Weighted clusters for the spin-1 Heisenberg model on a modulated honeycomb lattice, J = (1, 0.3, 0.8, −0.5)

Spins 1 sit on an infinite honeycomb lattice with a periodic pattern of couplings. Its 2D cell has eight sites (A1 to A4, B1 to B4), and B2(−1,0) is B2 shifted by (−1,0) cells. Each cell's twelve bonds form four symmetry classes:
class 1, J₁ = 1: A1–A2, A3–A4 (making dimers)
class 2, J₂ = 0.3: B1–B2, B1–B2(−1,0), B3–B4, B3–B4(−1,0) (making chains)
class 3, J₃ = 0.8: A1–A2(1,0), A3–A4(1,0) (making dimers)
class 4, J₄ = −0.5: A1–B1, A2–B3, A3–B2, A4–B4(0,−1) (making dimers)
H = Σ J Sᵢ·Sⱼ counts each bond once, with ħ = 1. Bound the ground-state energy per site, e.

Bounds are rounded outwards (lower ones down, upper ones up). Unless stated otherwise, gaps and percentages come from the printed numbers.

Let c₁, c₂, c₃, c₄ be the means of ⟨S·S⟩ over each class. Then e = 0.25 c₁ + 0.15 c₂ + 0.2 c₃ − 0.25 c₄. Adding angular momenta shows c₁ ≥ −2 on a bond, −c₄ ≥ −1 on a bond, c₁ + c₃ ≥ −3 on a two-arm star (A1, A2, A2(1,0)) and 2c₂ ≥ −3 on a two-arm star (B1, B2, B2(−1,0)). Multiplying by 0.05, 0.25, 0.2 and 0.075 and summing gives e ≥ −1.1750.

Any state bounds e from above. These repeat a unit along the given cell vectors, perhaps with commuting or disjoint gates on top, so that interval arithmetic can evaluate them on the infinite lattice.
optimized unit | repeated by | e ≤
eight unentangled spins | (1,0) (0,1) | −0.85 + 10⁻⁶
eight spins with 12 commuting gates exp(−iθSᶻSᶻ), one a bond, in local axes | (1,0) (0,1) | −0.9733
two 9-site and one 6-site cluster | (3,0) (0,1) | −0.9699
two 8-site clusters joined by four 3-site gates | (2,0) (0,1) | −0.9936

For Anderson's cluster bound, spread one cell's total couplings, 2 for c₁, 1.2 for c₂, 1.6 for c₃ and −2 for c₄, over the matching terms in a cluster, to make an operator W. Averaged over its symmetry copies, ⟨W⟩ = 8e in the ground state, so e ≥ λ/8 for its lowest eigenvalue λ. The weights can be tuned, and other terms added with weights that cancel over equivalent places, since neither changes that average. These are five of 38 clusters tried with tuned weights, each the best trade-off of bound and simplicity in its size range, except IV, picked as a weaker contrast:
I, B1 with its three neighbours and two further sites: B1, A1, B2(−1,0), B2, A2, A2(1,0)
II, a class-4 bond with its four neighbours and one further site: A1, B1, A2, A2(1,0), B2(−1,0), B2, A1(1,0)
III, a class-4 bond with its four neighbours and two further sites: A1, B1, A2, A2(1,0), B2(−1,0), B2, A1(−1,0), A1(1,0)
IV, a class-3 bond with its four neighbours and two further sites: A1, A2(1,0), B1, B3(1,0), A2, A1(1,0), B2, B4
V, a class-4 bond with its four neighbours and three further sites: A1, B1, A2, A2(1,0), B2(−1,0), B2, A1(−1,0), B1(−1,0), A1(1,0)

The table has certified lower bounds on e, with the number of free weights in brackets. The gap is from a row's best bound to the best trial state's energy, relative to that energy's magnitude, 0.9936.
cluster | sites | bonds by class | equal weights | tuned weights | added pair terms | added four-site terms | gap | seconds
I | 6 | 1+2+1+1 | −1.0761 | −1.0761 (1) | −1.0753 (4) | none free | 8.2% | 0.1
II | 7 | 2+2+1+1 | −1.0696 | −1.0660 (2) | −1.0618 (10) | none free | 6.9% | 0.4
III | 8 | 2+2+2+1 | −1.0919 | −1.0594 (3) | −1.0550 (16) | −1.0550 (19) | 6.2% | 1
IV | 8 | 2+2+1+2 | −1.1042 | none free | none free | none free | 11% | 0.2
V | 9 | 2+3+2+2 | −1.0768 | −1.0511 (5) | −1.0439 (26) | not run | 5.1% | 8
On V, tuned weights close 31% of the gap from −1.0768 and added pair terms 8.7%. The 7 sites of II beat the 8 of IV by 0.0424.

Number the sites of V from 1 to 9. Each row's terms share its weight evenly.
for | terms | equal weight | mean in a ground state of that W | tuned weight
c₁ | 1–3 | 1 | −1.395 | 1.5
c₁ | 4–9 | 1 | −1.732 | 0.5
c₂ | 2–5 | 0.4 | −1.235 | 0.6
c₂ | 2–6 | 0.4 | −1.519 | 0.4
c₂ | 5–8 | 0.4 | −1.472 | 0.2
c₃ | 1–4 | 0.8 | −1.080 | 1.2
c₃ | 3–7 | 0.8 | −1.416 | 0.4
c₄ | 1–2 | −1 | 0.873 | −2
c₄ | 7–8 | −1 | 0.928 | 0
Equal weights let c₁ be −1.732 on 4–9 but −1.395 on the equivalent 1–3. Tuning gives these two terms the weights 0.50 and 1.5, and both means become −1.460 in a mixture of the tuned W's lowest states. For total Sᶻ = 0, 1, 2, 3, 4, W's lowest levels are −8.4099, −8.4099, −8.2361, −7.9236, −7.3865, and no other sector goes below the least of them. With these rounded weights, interval Cholesky factorization proves W ≥ −8.4099, so e ≥ −1.0513. The table's −1.0511 comes from a separate certificate, with the weights tuned to seven decimals.

That optimum still tells apart operators that the lattice makes equivalent. Added terms equalize the sets (a), (b) and (c) in turn, each the best of up to four tried, using four of the 21 further free weights.
set | added terms | mean just before its turn | weight
(a) | S·S on 2–4 | −1.010 | −0.3
(a) | S·S on 3–8 | −0.740 | 0.3
(b) | S·S on 1–6 | −1.013 | −0.1
(b) | S·S on 5–7 | −0.925 | 0.1
(c) | S·S on 1–7 | 0.930 | 0.4
(c) | S·S on 1–9 | 0.871 | −0.5
(c) | S·S on 3–4 | 0.900 | 0.1
The nine earlier weights are now 1.9, 0.1, 0.6, 0.4, 0.2, 0.8, 0.8, −2.2, 0.2. With this rounding, W ≥ −8.3616, so e ≥ −1.0452, a gain of 0.0061. With unrounded weights, the three steps bring 67%, 5% and 28% of the gain. The table's −1.0439 comes from a separate certificate, with all 26 free weights tuned to seven decimals.

The best lower bound is the table's entry for V with added pair terms, whose certificate isn't printed. So −1.0439 ≤ e ≤ −0.9936, which is 0.1436 to 0.1939 below the unentangled state's −0.85. Quantum Monte Carlo on 960 sites at temperature 1/20 gives an uncertified −1.0038 ± 0.0002, 80% of the way from the lower bound to the upper.
uncertified mean | optimum of cluster V | best trial state | difference × coefficient in e
c₁ | −1.4474 | −1.4059 | 0.0104
c₂ | −1.3654 | −1.2576 | 0.0162
c₃ | −1.2814 | −1.2370 | 0.0089
c₄ | 0.8834 | 0.8246 | 0.0147
The last column adds up to 0.0502, which differs from cluster V's gap of 0.0503 owing to rounding.

Retuning cluster III, without added terms, at other values of J₃ gives these bounds, beside its uncertified means:
J₃ | e ≥ | c₁ | c₂ | c₃ | c₄
0.2 | −0.8939 | −1.72 | −1.38 | −0.80 | 0.87
0.4 | −0.9403 | −1.63 | −1.38 | −1.04 | 0.89
0.6 | −0.9965 | −1.54 | −1.38 | −1.20 | 0.89
1 | −1.1271 | −1.39 | −1.39 | −1.39 | 0.89
1.2 | −1.1985 | −1.33 | −1.40 | −1.46 | 0.88
1.6 | −1.3498 | −1.21 | −1.40 | −1.56 | 0.85
Used as a trial state at another J₃, the original ground state has energy e + (0.25 c₃)(J₃ − 0.8), which can't be below that row's bound. Since e ≤ −0.9936, J₃ = 1.6 gives c₃ ≥ (−1.3498 + 0.9936)/0.2 ≥ −1.781 and J₃ = 0.2 gives c₃ ≤ (−0.8939 + 0.9936)/(−0.15) ≤ −0.664.